Casimir bounds for Cu₁₅ as an open chain of 15

All 15 sites are Cu²⁺ (s = 1/2). H = Σ J Sᵢ·Sⱼ over 14 bonds (model values, cm⁻¹):
J = 100 on 1–2, 3–4, 6–7, 7–8, 8–9, 9–10, 12–13, 14–15
J = 30 on 2–3, 4–5, 5–6, 10–11, 11–12, 13–14
Bound E₀, the lowest of its 32,768 energies, by splitting H into solvable pieces.

Bounds are rounded outwards (lower ones down, upper ones up). Gaps, the slack and its shares come from the printed numbers.

If H is a sum of pieces, E₀ is at least the sum of their lowest eigenvalues. S(A) sums the spins on the sites A, so S(A)² = Σ s(s+1) + 2Σ Sᵢ·Sⱼ. Two such spins of sizes a and b, coupled to c (written a ⊗ b → c), have S(A)·S(B) = [c(c+1) − a(a+1) − b(b+1)]/2. Images are under (1 15)(2 14)(3 13)(4 12)(5 11)(6 10)(7 9).

Minimizing each bond, E₀ ≥ −8×100×(1/2)×(1/2 + 1) − 6×30×(1/2)×(1/2 + 1) = −735. That would need S₂·S(1,3) = −2×0.75 = −1.5, below its minimum −1.

A star is a site with some of its neighbours. A linear program shares the couplings among stars:
  30 S₂·S(1,3) ≥ −30×(1/2)×(1 + 1) = −30; likewise S₁₄·S(13,15)
  30 S₄·S(3,5) ≥ −30×(1/2)×(1 + 1) = −30; likewise S₁₂·S(11,13)
  30 S₆·S(5,7) ≥ −30×(1/2)×(1 + 1) = −30; likewise S₁₀·S(9,11)
  70 S₇·S(6,8) ≥ −70×(1/2)×(1 + 1) = −70; likewise S₉·S(8,10)
  30 S₈·S(7,9) ≥ −30×(1/2)×(1 + 1) = −30
  70 S₁·S₂ ≥ −70×(1/2)×(1/2 + 1) = −52.5; likewise S₁₄·S₁₅
  70 S₃·S₄ ≥ −70×(1/2)×(1/2 + 1) = −52.5; likewise S₁₂·S₁₃
Pairs in several pieces get their full J: 70 + 30 = 100 on 1–2, 3–4, 6–7, 7–8 (and pairs equivalent by symmetry). So E₀ ≥ −2×30 − 2×30 − 2×30 − 2×70 − 30 − 2×52.5 − 2×52.5 = −560.

Any state's mean energy bounds E₀ from above. A collinear state with 2, 4, 6, 8, 10, 12, 14 down satisfies every bond and gives −8×25 − 6×7.5 = −245. In a coupled state Sᵢ acts as gᵢS(A) (projection theorem), with g = 1 at first. Joining A to B adds the energy K times the product S(A)·S(B), where K = Σ J gᵢgⱼ over the bonds between them:
  Align S(5,11) to 1: g = 1/2.
  Align S(6,8) to 1: g = 1/2.
  S₃ with S₄, 1/2 ⊗ 1/2 → 0: product (0 − 0.75 − 0.75)/2 = −0.75, K = 100, energy −75.
  S₁ with S₂, 1/2 ⊗ 1/2 → 0: product (0 − 0.75 − 0.75)/2 = −0.75, K = 100, energy −75.
  S₁₂ with S₁₃, 1/2 ⊗ 1/2 → 0: product (0 − 0.75 − 0.75)/2 = −0.75, K = 100, energy −75.
  S₁₄ with S₁₅, 1/2 ⊗ 1/2 → 0: product (0 − 0.75 − 0.75)/2 = −0.75, K = 100, energy −75.
  S(6,8) with S₇, 1 ⊗ 1/2 → 1/2: product (0.75 − 2 − 0.75)/2 = −1, K = 2×100×(1/2) = 100, energy −100; g scales by (2 − 1)/0.75 = 4/3 and −1/3.
  S(6,7,8) with S₁₀, 1/2 ⊗ 1/2 → 1: product (2 − 0.75 − 0.75)/2 = 0.25, K = 0, energy 0; g scales by 1/2 and 1/2.
  S(6,7,8,10) with S₉, 1 ⊗ 1/2 → 1/2: product (0.75 − 2 − 0.75)/2 = −1, K = 100×(1/3) + 100×(1/2) = 250/3, energy −250/3; g scales by (2 − 1)/0.75 = 4/3 and −1/3.
  S(5,11) with S(6…10), 1 ⊗ 1/2 → 1/2: product (0.75 − 2 − 0.75)/2 = −1, K = 30×(4/9)×(1/2) + 30×(1/2)×(2/3) = 50/3, energy −50/3.
So E₀ ≤ −4×75 − 100 − 250/3 − 50/3 = −500, with S = 1/2 carried by S(5…11).

method | certified E₀ | relative gap to −517.35
14 bonds | ≥ −735.00 | 42%
+ 13 stars | ≥ −560.00 | 8.2%
+ mixtures of S(A)², S(B)², S(A)·S(B) on pairs, ≤ 6 connected sites, stars or bicliques (<0.1 s) | ≥ −560.00 | 8.2%
SDP, ⟨O†O⟩ ≥ 0 for O linear in the spins (56 moments, <0.1 s) | ≥ −735.01 | 42%
SDP, O quadratic (2135 moments, 6 s) | ≥ −517.52 | 0.033%
collinear | ≤ −245.00 | 53%
coupled | ≤ −500.00 | 3.4%
matrix-product state (18 multiplets kept, S = 1/2, 0.5 s) | ≤ −517.35 | 0

Uncertified ⟨Sᵢ·Sⱼ⟩, averaged over images, in the matrix-product state (coupled state in brackets): −0.745 (−0.750) on 1–2, −0.065 (0.000) on 2–3, −0.728 (−0.750) on 3–4, −0.122 (0.000) on 4–5, −0.377 (−0.278) on 5–6, −0.529 (−0.500) on 6–7, −0.416 (−0.417) on 7–8. The last split's slack, −517.35 + 560 = 42.65, divides among its pieces by how far their means in that state (from unrounded correlations) exceed their minima:
piece | mean | minimum | share with images
30 S₂·S(1,3) | −24.3 | −30 | 27%
30 S₄·S(3,5) | −25.5 | −30 | 21%
70 S₇·S(6,8) | −66.2 | −70 | 18%
30 S₆·S(5,7) | −27.2 | −30 | 13%
30 S₈·S(7,9) | −25.0 | −30 | 12%
70 S₃·S₄ | −50.9 | −52.5 | 8%
70 S₁·S₂ | −52.13 | −52.5 | 2%
Rounding makes the shares total 101%.